Two electrons on a ring with a barrier

Two electrons (ħ = m = 1) move in the continuum on a ring of circumference 12, with −6 ≤ x ≤ 6, in the potential v(x) = 0.2χ[−0.25, 0.25], where χ is 1 on its interval and 0 elsewhere. They have the softened Coulomb repulsion w(r) = 1/√(r² + 1) along the chord r = (12/π)|sin(πΔx/12)|. E is the lowest singlet without flux. What does a flux Φ of half a quantum do?

Bounds, including those on w and one-electron levels, are rounded outwards (lower ones down, upper ones up). Tabulated gaps come from the printed numbers.

The lowest one-electron levels are:
Φ | orbital | free wavenumber | energy to first order in v | certified at least
0 | 1 | 0 | 0 + 0.008 | 0.006
0 | 2, 3 | ±(1/6)π | 0.137 + 0.008 ± 0.008 | 0.137, 0.153
½ | 1, 2 | ±(1/12)π | 0.034 + 0.008 ± 0.008 | 0.034, 0.049
Dropping w gives E ≥ 2 × 0.006 = 0.012, and w ≥ w(12/π) ≥ 0.253 raises that to 0.265.

A preliminary trial state gives E ≤ 0.38. Bazley's inequality w ≥ P[P(w + c)⁻¹P]⁻¹P − c holds for any projection P and shift c > 0. If P keeps the orbital products with energy under the cutoff 0.38 + c, all others stay at or above 0.38, and a finite matrix gives the bound. For the orbitals (1,1) alone, ⟨w⟩ ≈ 0.453 would become 1/0.8965 − 0.7 ≈ 0.415 at c = 0.7. The cutoff 1.08 keeps twelve singlets and gives 0.371. The best trial state's main configurations in the first eight orbitals have these uncertified weights.
orbitals | energy | in that matrix's lowest state | in the best trial state
(1,1) | 2 × 0.006 = 0.012 | 0.8189 | 0.8183
(2,2) | 2 × 0.137 = 0.274 | 0.1010 | 0.1013
(3,3) | 2 × 0.153 = 0.306 | 0.0717 | 0.0719
(1,3) | 0.006 + 0.153 = 0.159 | 0.0084 | 0.0084
all others | – | under 0.0005 | 0.0001

Rayleigh–Ritz gives upper bounds, and gaps are relative to w's effect, 0.360.
c | cutoff | states | lower | upper | gap | time
0.7 | 1.08 | 12 | 0.37192 | 0.37206 | 0.039% | 30 ms
3 | 3.38 | 38 | 0.3719532 | 0.3719596 | 0.0018% | 30 ms
10 | 10.38 | 127 | 0.3719549 | 0.3719559 | 0.00028% | 50 ms
So 0.3719549 ≤ E ≤ 0.3719559. Even without w, the enclosures of the orbital energies would leave a gap of 7.3×10⁻⁷. The trial state has ⟨w⟩ ≈ 0.309 and largest natural occupations 1.6497, 0.2026, 0.1476, 0.0001.

The same method encloses the other states.
state | bound without w | main orbitals and weight | lower | upper | minus E
lowest triplet at Φ = 0 | 0.143 | (1,2), 99% | 0.4422233 | 0.4422291 | [0.0702674, 0.0702742]
lowest singlet at Φ = ½ | 0.068 | (1,1), 46% | 0.4321624 | 0.4321677 | [0.0602065, 0.0602128]
lowest triplet at Φ = ½ | 0.083 | (1,2), 99% | 0.3828555 | 0.3828619 | [0.0108996, 0.0109070]
The flux raises the ground state by between 0.0108996 and 0.0109070. The ground state is a singlet at Φ = 0 and a triplet at Φ = ½.

Other repulsions give:
w | ground state at Φ = 0 | at Φ = ½ | shift
0.1/√(r² + 1) | singlet [0.05776, 0.05777] | triplet [0.11429, 0.11430] | [0.05652, 0.05654]
0.25/√(r² + 1) | singlet [0.11840, 0.11841] | triplet [0.15999, 0.16000] | [0.04158, 0.04160]
0.5/√(r² + 1) | singlet [0.20961, 0.20963] | triplet [0.23522, 0.23523] | [0.02559, 0.02562]
1.5/√(r² + 1) | singlet [0.52239, 0.52240] | triplet [0.52765, 0.52766] | [0.00525, 0.00527]